11 to 139 fermions held together by a Yukawa potential

N identical fermions move in the three-dimensional continuum at zero total momentum, with H = Σpᵢ²/2m + Σv(rᵢⱼ) over all pairs and v(r) = −exp(−0.2r)/r. Units are ħ = m = 1. They have four spin states. Bound the bottom E of the spectrum when these hold 3 + 3 + 3 + 2, 5 + 5 + 5 + 5, 6 + 6 + 5 + 5 or 35 + 35 + 35 + 34 particles.

Bounds are rounded outwards (lower ones down, upper ones up), with each boson energy in the summary rounded up. Gaps come from the printed numbers.

Pairs. At zero total momentum H is the sum over pairs of ap² + v with a = 2/N (Hall–Post), so an even pair is above that operator's lowest even level, and an odd pair above its lowest odd one (0 if there is none). Even pairs outnumber odd ones by at most Σ(column − row) over the Young diagram whose columns are the spin populations.
Stars. H is also half the sum, over each choice of a central particle, of the others moving independently around it in ap² + v with a = 1/(N − 1) (Lévy-Leblond). They must fill its levels by Pauli's rule. Let Fₙ be the sum of the lowest n states; labels such as 1p count the levels within a partial wave. A spin state with n particles then contributes [(N − n)Fₙ + nFₙ₋₁]/2.
Upper bounds come from determinants of oscillator orbitals, the lowest being exp(−r²/2s), filled in the order x, y, z, xx, xy, xz, yy, …. With Q quanta, their internal kinetic energy is (Q + (3/2)(N − 1))/2s, and their potential energy is a sum of Talmi integrals Iₖ, the means of v in the densities r²ᵏ exp(−r²/2s). As v is concave in r², any tangent α + λr² lies above it, and that solvable problem bounds E from the same side (envelope theory).

N = 3 + 3 + 3 + 2. At a = 2/11 the even and odd levels are at least −1.186 and −0.177. The diagram gives 5, so at least 25 of the 55 pairs are odd, and E ≥ 30 × (−1.186) + 25 × (−0.177) ≥ −40.01. At a = 1/10 the lowest states are at or above −2.306 (1s), −0.448 (2s) and −0.444 (1p ×3), so E ≥ 12 F₃ + 9 F₂ + F₁ = 12 × (−3.198) + 9 × (−2.754) + 1 × (−2.306) ≥ −65.47. The determinant has Q = 7 and ⟨H⟩ = 11/s + (51/2)I₀ + (41/2)I₁ + 9I₂. At s = 0.41, I₀, I₁, … ≈ −1.0650, −0.65545, −0.49378, so ⟨H⟩ ≈ 26.829 − 45.038 and E ≤ −18.20. The tangent at r = 1.86 has α ≈ −0.6249 and λ ≈ 0.07349, so E ≤ 55α + 22√(22λ) ≤ −6.39.

N = 5 + 5 + 5 + 5. At a = 1/10 the even and odd levels are at least −2.306 and −0.444. The diagram gives −10, so at least 100 of the 190 pairs are odd, and E ≥ 90 × (−2.306) + 100 × (−0.444) ≥ −252.0. At a = 1/19 the lowest states are at or above −4.554 (1s), −1.000 (2s) and −0.998 (1p ×3), so E ≥ 30 F₅ + 10 F₄ = 30 × (−8.548) + 10 × (−7.550) ≥ −332.0. The determinant has Q = 20 and ⟨H⟩ = 24.25/s + (2067/32)I₀ + (639/8)I₁ + (421/16)I₂ + (75/8)I₃ + (315/32)I₄. At s = 0.193, I₀, I₁, … ≈ −1.6295, −1.0283, −0.78938, −0.65374, −0.56387, so ⟨H⟩ ≈ 125.65 − 219.84 and E ≤ −94.1. The tangent at r = 1.34 has α ≈ −0.93273 and λ ≈ 0.20155, so E ≤ 190α + 48.5√(40λ) ≤ −39.5.

N = 6 + 6 + 5 + 5. At a = 1/11 the even and odd levels are at least −2.556 and −0.505. The diagram gives −19, so at least 125 of the 231 pairs are odd, and E ≥ 106 × (−2.556) + 125 × (−0.505) ≥ −334.1. At a = 1/21 the lowest states are at or above −5.053 (1s), −1.124 (2s), −1.122 (1p ×3) and −0.407 (3s), so E ≥ 16 F₆ + 23 F₅ + 5 F₄ = 16 × (−9.950) + 23 × (−9.543) + 5 × (−8.421) ≥ −420.8. The determinant has Q = 24 and ⟨H⟩ = 27.75/s + (2343/32)I₀ + (781/8)I₁ + (437/16)I₂ + (157/8)I₃ + (423/32)I₄. At s = 0.177, I₀, I₁, … ≈ −1.709, −1.081, −0.8314, −0.6895, −0.5955, so ⟨H⟩ ≈ 156.8 − 274.8 and E ≤ −118.0. The tangent at r = 1.31 has α ≈ −0.9581 and λ ≈ 0.2160, so E ≤ 231α + 55.5√(44λ) ≤ −50.2.

N = 35 + 35 + 35 + 34. At a = 2/139 the even and odd levels are at least −17.18 and −4.15. The diagram gives −2139, so at least 5865 of the 9591 pairs are odd, and E ≥ 3726 × (−17.18) + 5865 × (−4.15) ≥ −88353. At a = 1/138 the lowest states are at or above −34.31 (1s), −8.43 (2s, 1p ×3), −3.64 (3s, 2p ×3, 1d ×5), −1.97 (4s, 3p ×3, 2d ×5, 1f ×7), −1.20 (5s, 4p ×3) and −1.19 (3d ×5), so E ≥ 156 F₃₅ + 105 F₃₄ + 17 F₃₃ = 156 × (−138.30) + 105 × (−137.11) + 17 × (−135.91) ≥ −38282. The determinant has Q = 416 and ⟨H⟩ = 311.5/s + ⟨V⟩. At s = 0.0221, ⟨H⟩ ≈ 14095 − 26438 and E ≤ −12343. The tangent at r = 0.59 has α ≈ −2.34827 and λ ≈ 2.41885, so E ≤ 9591α + 623√(278λ) ≤ −6366.

Summary. The first bound puts every pair in the even level. The gap is between the best lower bound and the upper one, relative to the size of the lower bound.
N | no Pauli rule | parity | stars | upper bound | gap
3 + 3 + 3 + 2 | −65.23 | −40.01 | −65.47 | −18.20 | 55% (parity)
5 + 5 + 5 + 5 | −438.2 | −252.0 | −332.0 | −94.1 | 63% (parity)
6 + 6 + 5 + 5 | −590.5 | −334.1 | −420.8 | −118.0 | 65% (parity)
35 + 35 + 35 + 34 | −164774 | −88353 | −38282 | −12343 | 68% (stars)
Subtracting the energy of a Gaussian state of as many bosons proves that antisymmetry costs at least −40.01 + 53.76 = 13.75 for N = 11, −252.0 + 366.3 = 114.3 for N = 20, −334.1 + 494.2 = 160.1 for N = 22 and −38282 + 139541 = 101259 for N = 139.